A massless particle in a wine-bottle well: local-energy bounds for a nonlocal operator

In the continuum in three dimensions (ħ = c = 1), H = |p| + V(r), where |p| = √(−∇²) and V = −12(1 + 2r²)e^(−r²). Bound the lowest level E for ℓ = 0, ℓ = 1 and ℓ = 3. Gaps are relative to the binding energy.

Bounds are rounded outwards (lower ones down, upper ones up). Gaps come from the printed numbers.

Dividing out r^ℓ turns each sector into the radial problem in D = 3 + 2ℓ dimensions. The kernel of |p| is negative off the diagonal, so Barta's inequality survives: E ≥ inf L, with L = V + (|p|ψ)/ψ, for any positive ψ. Take ψ = z^h Q(z), with z = a²/(a² + r²), h = (D + 1)/2 and a polynomial Q. Since z^h is the Poisson kernel, |p| acts on it by a derivative in a, and further derivatives give |p|z^(h+j) = z^h Tⱼ(z)/a, with T₀ = 2hz − 1 and Tⱼ₊₁ = Tⱼ + [Tⱼ/2 − (1 − z)(hTⱼ + zTⱼ′)]/(h + j). For each number of terms, a is chosen anew and linear programs choose Q, which is rounded to integers, and interval arithmetic proves each infimum. The tables show L at a few radii, the Ritz upper bound from the same functions, and the gap between the two bounds.

For ℓ = 0, D = 3, and the recursion starts with T₀ = −1 + 4z, T₁ = −1/4 − 2z + 6z², T₂ = −1/8 − z/2 − 3z² + 8z³ and T₃ = −5/64 − z/4 − 3z²/4 − 4z³ + 10z⁴.
- a = 1.2 and Q = 1 give L = V + (−5 + 20z)/6 ≥ −13, tightest at r ≈ 0.77. This ψ has ⟨|p|⟩ = 5/4 and ⟨V⟩ ≈ −11.361.
- a = 0.8 and Q = 5 − 4z give L = V + (−5 + 35z − 30z²)/Q ≥ −12.77, tightest at r ≈ 0.79.
- a = 0.6 and Q = 9 − 18z + 10z² give L = V + (−115 + 1340z − 2760z² + 1600z³)/(12Q) ≥ −12.59, tightest at r ≈ 0.79.
- a = 1.5 and Q = 8 − 42z + 71z² − 36z³ give L = V + (−57 + 1432z − 7008z² + 11392z³ − 5760z⁴)/(24Q) ≥ −12.27, tightest at r ≈ 0.79.
- a = 1 and Q = 83 − 790z + 2805z² − 4398z³ + 3170z⁴ − 865z⁵ give L ≥ −12, tightest at r ≈ 0.80.
terms | L(0.15) | L(0.4) | L(0.8) | L(2) | L(4) | lower | upper | gap | lower bound's time
1 | −9.8 | −11.3 | −13.0 | −1.9 | −0.6 | −13 | −10.11 | 24% | 10 ms
2 | −11.54 | −11.39 | −12.76 | −2.15 | −0.76 | −12.77 | −11.127 | 14% | 0.3 s
3 | −9.06 | −12.20 | −12.58 | −2.22 | −0.84 | −12.59 | −11.443 | 9.6% | 0.2 s
4 | −11.77 | −11.51 | −12.27 | −3.53 | 0.36 | −12.27 | −11.707 | 4.7% | 0.3 s
6 | −11.71 | −11.97 | −11.99 | −2.72 | 0.22 | −12 | −11.862 | 1.2% | 0.7 s
With up to eight terms Ritz reaches −11.871, which leaves a gap of 1.1% of the binding energy, itself about 11.9.

For ℓ = 1, D = 5, and the recursion starts with T₀ = −1 + 6z, T₁ = −1/6 − 2z + 8z², T₂ = −1/16 − 3z/8 − 3z² + 10z³ and T₃ = −1/32 − 3z/20 − 3z²/5 − 4z³ + 12z⁴.
- a = 1 and Q = 1 give L = V + (−1 + 6z) ≥ −11.78, tightest at r ≈ 0.82. This ψ has ⟨|p|⟩ = 5/2 and ⟨V⟩ ≈ −12.457.
- a = 2 and Q = 6 − 20z + 17z² give L = V + (−179 + 3342z − 10128z² + 8160z³)/(96Q) ≥ −11.42, tightest at r ≈ 0.81.
- a = 1.5 and Q = 29 − 146z + 237z² − 117z³ give L = V + (−7595 + 189444z − 868224z² + 1362240z³ − 673920z⁴)/(720Q) ≥ −11.16, tightest at r ≈ 0.81.
- a = 1 and Q = 102 − 957z + 3373z² − 5352z³ + 3943z⁴ − 1105z⁵ give L ≥ −10.923, tightest at r ≈ 0.85.
- With two terms the search removed under 15% of the error, so no bound is listed.
terms | L(0.15) | L(0.5) | L(1) | L(2) | L(5) | lower | upper | gap | lower bound's time
1 | −7.39 | −10.22 | −11.24 | −1.78 | −0.77 | −11.78 | −9.957 | 17% | 5 ms
3 | −8.15 | −10.30 | −10.99 | −2.81 | 0.32 | −11.42 | −10.394 | 9.5% | 0.2 s
4 | −10.79 | −10.59 | −10.86 | −1.72 | 0.22 | −11.16 | −10.685 | 4.4% | 0.3 s
6 | −10.379 | −10.909 | −10.850 | −1.43 | 0.07 | −10.923 | −10.8253 | 0.90% | 1.2 s
With up to eight terms Ritz reaches −10.8333, which leaves a gap of 0.83% of the binding energy, itself about 10.8.

For ℓ = 3, D = 9, and the recursion starts with T₀ = −1 + 10z, T₁ = −1/10 − 2z + 12z², T₂ = −1/40 − z/4 − 3z² + 14z³ and T₃ = −1/112 − z/14 − 3z²/7 − 4z³ + 16z⁴.
- a = 1 and Q = 1 give L = V + (−1 + 10z) ≥ −9.47, tightest at r ≈ 0.89. This ψ has ⟨|p|⟩ = 9/2 and ⟨V⟩ ≈ −12.6518.
- a = 2 and Q = 12 − 37z + 29z² give L = V + (−361 + 7470z − 21240z² + 16240z³)/(80Q) ≥ −9.17, tightest at r ≈ 0.83.
- a = 1.5 and Q = 22 − 105z + 162z² − 77z³ give L = V + (−1189 + 31600z − 137040z² + 206080z³ − 98560z⁴)/(120Q) ≥ −8.97, tightest at r ≈ 0.85.
- a = 1 and Q = 154 − 1495z + 5469z² − 9122z³ + 7102z⁴ − 2104z⁵ give L ≥ −8.763, tightest at r ≈ 0.60, 0.91 and 1.4.
- With two terms the search removed under 15% of the error, so no bound is listed.
terms | L(0.15) | L(0.5) | L(1) | L(2) | L(5) | lower | upper | gap | lower bound's time
1 | −3.48 | −7.02 | −9.24 | −0.98 | −0.62 | −9.47 | −8.151 | 15% | 7 ms
3 | −5.72 | −7.94 | −8.87 | −0.41 | 0.52 | −9.17 | −7.840 | 15% | 0.2 s
4 | −8.07 | −8.17 | −8.81 | 0.03 | 0.35 | −8.97 | −8.601 | 4.2% | 0.3 s
6 | −6.550 | −8.564 | −8.743 | −0.096 | 0.156 | −8.763 | −8.6969 | 0.76% | 2.0 s
With up to eight terms Ritz reaches −8.7033, which leaves a gap of 0.69% of the binding energy, itself about 8.71.

The step from ℓ = 0 to ℓ = 1 is between 0.94 and 1.17.